Anisotropic Rabi model: sixth level of a sector

A doublet (σz = ±1, σ₊ = σ₋† = |↑⟩⟨↓|) couples to an untruncated oscillator a. In units of a's quantum,
H = a†a + 0.1σz + 0.6(aσ₊ + a†σ₋) + 0.4(a†σ₊ + aσ₋).
Enclose the sixth-lowest eigenvalue E among the states that H connects to |0,↑⟩ (no quanta).

Bounds are rounded outwards (lower ones down, upper ones up). Gaps come from the printed numbers.

aσ₋ annihilates |0,↑⟩, and a†σ₋ and a†σ₊ alternately generate |0,↑⟩, |1,↓⟩, |2,↑⟩, |3,↓⟩, |4,↑⟩, …. In this chain d(n) = ⟨n|H|n⟩ and β(n) = ⟨n−1|H|n⟩², counting sites from 0.
|2j,↑⟩: d(2j) = 2j + 0.1, β(2j) = 0.16(2j).
|2j+1,↓⟩: d(2j+1) = (2j+1) − 0.1 = 2j + 0.9, β(2j+1) = 0.36(2j+1).
Thus d = 0.1, 0.9, 2.1, 2.9, 4.1, 4.9, 6.1, 6.9, … and β = 0, 0.36, 0.32, 1.08, 0.64, 1.8, 0.96, 2.52, ….

For any weight q > 0, a link can lower the energy by at most qψ(n)² + (β/q)ψ(n−1)², by a completed square. So H ≥ diag R, with R(n) = d(n) − q(n) − β(n+1)/q(n+1) and q(0) = 0. For the tail, q(2j) = 0.2(2j) and q(2j+1) = 0.2(2j+1) give
R(2j) = 2j + 0.1 − 0.2(2j) − 1.8 = 1.6j − 1.7,
R(2j+1) = 2j + 0.9 − 0.2(2j+1) − 0.8 = 1.6j − 0.1.
Beyond site 11, R(n) ≥ R(12) = 7.9 ≥ x = 4.644, so there the pivots of H − x, eliminated inwards by p(n) = d(n) − x − β(n+1)/p(n+1), are at least q(n). From q(12) = 2.4, rounding down:
p(11): 6.256 − 1.92/2.4 → 5.456
p(10): 5.456 − 3.96/5.456 → 4.73
p(9): 4.256 − 1.6/4.73 → 3.917
p(8): 3.456 − 3.24/3.917 → 2.628
p(7): 2.256 − 1.28/2.628 → 1.768
p(6): 1.456 − 2.52/1.768 → 0.03
p(5): 0.256 − 0.96/0.03 → −31.744
p(4): −0.544 + 1.8/31.744 → −0.488
p(3): −1.744 + 0.64/0.488 → −0.433
p(2): −2.544 + 1.08/0.433 → −0.05
p(1): −3.744 + 0.32/0.05 → 2.656
p(0): −4.544 − 0.36/2.656 → −4.68
With five negative pivots, Sylvester's law of inertia allows at most five levels below x, so E ≥ 4.644.

Cutting the chain after site 11 can only raise each level (Ritz). At x = 4.646, rounding up:
p(11): 6.254 → 6.254
p(10): 5.454 − 3.96/6.254 → 4.821
p(9): 4.254 − 1.6/4.821 → 3.923
p(8): 3.454 − 3.24/3.923 → 2.629
p(7): 2.254 − 1.28/2.629 → 1.768
p(6): 1.454 − 2.52/1.768 → 0.029
p(5): 0.254 − 0.96/0.029 → −32.849
p(4): −0.546 + 1.8/32.849 → −0.491
p(3): −1.746 + 0.64/0.491 → −0.442
p(2): −2.546 + 1.08/0.442 → −0.102
p(1): −3.746 + 0.32/0.102 → −0.608
p(0): −4.546 + 0.36/0.608 → −3.953
Six are negative, so E < 4.646.

Likewise, with more digits and enough sites to converge, for levels 1 to 7:
level | uncoupled | lower | upper
1 | 0.1 | −0.2601 | −0.2599
2 | 0.9 | 0.8659 | 0.8660
3 | 2.1 | 1.6186 | 1.6187
4 | 2.9 | 2.7876 | 2.7877
5 | 4.1 | 3.7706 | 3.7707
6 | 4.9 | 4.6452 | 4.6453
7 | 6.1 | 5.9012 | 5.9013
Levels 2 and 3 stay at least 0.752 apart.

Levels 5 to 7 have the mean spacing D ≈ 1.07. Each row is a separate certificate, whose pivots keep more digits than the worked ones.
last site kept | lower (pivots) | upper (chain cut there) | gap/D | time
5 | 3.10 (tail) | 5.99 | 2.7 | 4 ms
6 | 4.44 | 5.39 | 0.89 | 3 ms
8 | 4.56 | 4.68 | 0.11 | 4 ms
10 | 4.6440 | 4.6458 | 0.0017 | 3 ms
12 | 4.6452562 | 4.6452636 | 6.9e-6 | 4 ms
14 | 4.645261627 | 4.645261643 | 1.5e-8 | 4 ms
(tail): set by the least R further out.

The uncertified eigenvector's largest weights are 36% on |6,↑⟩, 29% on |7,↓⟩ and 19% on |4,↑⟩, with ⟨a†a⟩ ≈ 5.79 and ⟨σz⟩ ≈ 0.246.